Ground-state phase diagram of the hard-core lattice gas on the chain

The infinite chain has a site at every integer x, and R is the distance between two sites. Each site has an occupation n = 0 or 1, and H = Σ V nᵢnⱼ − Σ μ nᵢ, counting each pair once, with couplings labelled by symmetry class. No two particles may form a pair of class 1, 2, 3 or 4.

class | R² | example | pairs per site
1 | 1 | 0 to 1 | 1
2 | 4 | 0 to 2 | 1
3 | 9 | 0 to 3 | 1
4 | 16 | −3 to 1 | 1
5 | 25 | −4 to 1 | 1
6 | 36 | −4 to 2 | 1
8 | 64 | −5 to 3 | 1

Bound the ground-state energy per site, E₀, for all real V₅, V₆, V₈ and μ.

With spatial averages θ = ⟨n⟩ and P = ⟨nᵢnⱼ⟩, the energy per site is E = −μθ + V₅P₅ + V₆P₆ + V₈P₈. An inequality that holds in every state of a small cluster can be averaged over all the cluster's symmetry images. That makes it a linear constraint on these moments in any configuration, periodic or not. Below, a, b, c, … are the values on a cluster's sites, in order, and brackets give the classes of their pairs.

On the straight row a at −5, b at 0, c at 1, d at 3 [bc, bd, cd excluded; ab in class 5; ac in 6; ad in 8], the integer N = b+c+d−a has ⟨N⟩ = 2θ and ⟨N²⟩ = 4θ − 2P₅ − 2P₆ − 2P₈, so N(N−1) ≥ 0 gives L₁ = θ − P₅ − P₆ − P₈ ≥ 0.
On the straight row a at −3, b at −2, c at −1, d at 0, e at 1, f at 2, g at 3, k at 4, l at 5, add these lines, whose means follow the arrows:
  −(b + c + d + e + f + g + k) → −7θ
  bg + ck → 2P₅
  bk → P₆
  −al → −P₈
Over 20 allowed states the least sum is −1, so L₂ = 1 − 7θ + 2P₅ + P₆ − P₈ ≥ 0.

These, with the obvious P₅ ≥ 0, P₆ ≥ 0 and P₈ ≥ 0, enclose a polytope with 5 vertices. As E is linear, its least value at a vertex bounds E₀ from below.

vertex | k with Lₖ = 0 | θ | P₅ | P₆ | P₈ | E
I | 1 | 0 | 0 | 0 | 0 | 0
II | 1, 2 | 1/5 | 1/5 | 0 | 0 | (V₅ − μ)/5
III | 1, 2 | 1/6 | 0 | 1/6 | 0 | (V₆ − μ)/6
IV | 2 | 1/7 | 0 | 0 | 0 | −μ/7
V | 1, 2 | 1/8 | 0 | 0 | 1/8 | (V₈ − μ)/8

Periodic structures realize these:
I: the empty lattice.
II: particles only where x ≡ 0 mod 5 (5-site cell).
III: particles only where x ≡ 0 mod 6 (6-site cell).
IV: particles only where x ≡ 0 mod 7 (7-site cell).
V: particles only where x ≡ 0 mod 8 (8-site cell).

As all 5 are realized, the bound is always exact. A realized vertex is a ground state wherever no adjacent vertex (in brackets) is lower, for example:
III: μ ≥ V₆ (I), 6V₅ ≥ 5V₆ + μ (II), μ ≥ 7V₆ (IV), 3V₈ + μ ≥ 4V₆ (V).
IV: μ ≥ 0 (I), 7V₅ ≥ 2μ (II), 7V₆ ≥ μ (III), 7V₈ + μ ≥ 0 (V).
V: μ ≥ V₈ (I), 8V₅ ≥ 5V₈ + 3μ (II), 4V₆ ≥ 3V₈ + μ (III), 7V₈ + μ ≤ 0 (IV).

The last table starts from the box in which each moment has its own range, and admits the Lₖ by cluster size. It counts the region's vertices and those that a structure realizes. The searches whose results were kept took 0.08 s, with candidate clusters and inequalities already listed.

inequalities | vertices | realized | relative volume
none | 16 | 1 | 40300
up to 4 sites | 5 | 1 | 1680
up to 9 sites | 5 | 5 | 1.00